Certified correlations of the spin-½ Heisenberg J₁–J₂ chain with a field along z

Each site n ∈ ℤ has a spin Sₙ of length ½ (ħ = 1), and

H = Σₙ [Sₙ·Sₙ₊₁ + 1.5 Sₙ·Sₙ₊₂ − 0.5 Sᶻₙ].

Bound the mean of O = SᶻₙSᶻₙ₊₂, averaged over n, in every ground state, and then other correlations.

Bounds, including those on probabilities, are rounded outwards (lower ones down, upper ones up). Widths and probabilities come from the printed bounds.

The spectrum of O runs from −0.25 to 0.25. A matrix-product state of bond dimension χ = 48 has energy at most U = −0.6914 per site. A ground state of H is a trial state for H + tΣₙO, so if that operator's energy is at least L(t), then t⟨O⟩ ≥ L(t) − U.

For t = −2, that operator is the sum of the translates of

K = 0.5 S₁·S₂ + 0.5 S₂·S₃ + 1.5 S₁·S₃ − 0.22 Sᶻ₁ − 0.06 Sᶻ₂ − 0.22 Sᶻ₃ − 2 Sᶻ₁Sᶻ₃.

The sectors of K begin at 0.375 for total Sᶻ = −3/2, −0.595 for −½, −0.655 for ½ and −0.125 for 3/2. So ⟨O⟩ ≤ (−0.655 + 0.6914)/(−2) ≤ −0.018.

Averaged over translations, any state's density matrix on S₁…S₇ has equal marginals on its first and last six spins. Minimizing the energy over all such matrices, at round values of t picked with hindsight from the optimization below, gives:

t | L(t) | ⟨O⟩
−5 | −1.153 | ≤ 0.093
−2 | −0.522 | ≤ −0.084
−1 | −0.611 | ≤ −0.080
1 | −0.935 | ≥ −0.244
2 | −1.131 | ≥ −0.220
5 | −1.788 | ≥ −0.220

With t optimized for each side, and shown rounded, the interval closes as follows. Each row rests on separate certificates, which are not printed. At infinite t, H drops out, which leaves a bound on O alone, such as an end of its spectrum. Widths are fractions of the operator's spectral range.

cluster | L(0) | best t (lower, upper) | ⟨O⟩ | width | time
S₁S₂S₃ | −1.12501 | ∞, −2.6 | −0.25 to −0.034 | 43% | 0.06 s
S₁…S₄ | −1.12501 | ∞, −2.33 | −0.25 to −0.063 | 37% | 0.09 s
S₁…S₅ | −0.780 | 3.5, −1.7 | −0.219 to −0.073 | 29% | 0.1 s
S₁…S₆ | −0.774 | 3.46, −1.9 | −0.218 to −0.082 | 27% | 0.2 s
S₁…S₇ | −0.759 | 3.1, −1.52 | −0.217 to −0.091 | 25% | 0.5 s

Without any U, S₁…S₇ allows −0.25 to 0.25; with U = −0.39 (χ = 1), −0.25 to 0.057; with U = −0.546 (χ = 2), −0.243 to −0.014; with U = −0.667 (χ = 4), −0.224 to −0.075; with U = −0.681 (χ = 8), −0.220 to −0.084.

The same method bounds other means. The last two columns, from the density matrix that gives L(0) and from the trial state, are uncertified.

operator | spectral range | proved on S₁…S₇ | width | at L(0) | trial state
Sₙ·Sₙ₊₁ | 1 | −0.143 to 0.028 | 17% | −0.020 | −0.043
Sₙ·Sₙ₊₂ | 1 | −0.501 to −0.357 | 14% | −0.492 | −0.421
Sᶻₙ | 1 | −0.051 to 0.112 | 16% | 0.000 | 0.034
SᶻₙSᶻₙ₊₁ | 0.5 | −0.051 to 0.024 | 15% | −0.007 | −0.015
SˣₙSˣₙ₊₁ + SʸₙSʸₙ₊₁ | 1 | −0.097 to 0.031 | 13% | −0.013 | −0.029
SᶻₙSᶻₙ₊₂ | 0.5 | −0.217 to −0.091 | 25% | −0.164 | −0.139
SˣₙSˣₙ₊₂ + SʸₙSʸₙ₊₂ | 1 | −0.354 to −0.214 | 14% | −0.328 | −0.282
SᶻₙSᶻₙ₊₃ | 0.5 | −0.045 to 0.091 | 27% | 0.005 | 0.022
SˣₙSˣₙ₊₃ + SʸₙSʸₙ₊₃ | 1 | −0.054 to 0.147 | 20% | 0.011 | 0.035

These averages over n have consequences. The spins Sₙ and Sₙ₊₂ are entangled for at least some n, as −0.357 < −0.25, the limit for separable states, and form a singlet with mean probability 60.7 to 75.1%. The signs of ⟨Sₙ·Sₙ₊₁⟩, ⟨Sᶻₙ⟩, ⟨SᶻₙSᶻₙ₊₁⟩, ⟨SˣₙSˣₙ₊₁ + SʸₙSʸₙ₊₁⟩, ⟨SᶻₙSᶻₙ₊₃⟩ and ⟨SˣₙSˣₙ₊₃ + SʸₙSʸₙ₊₃⟩ stay open.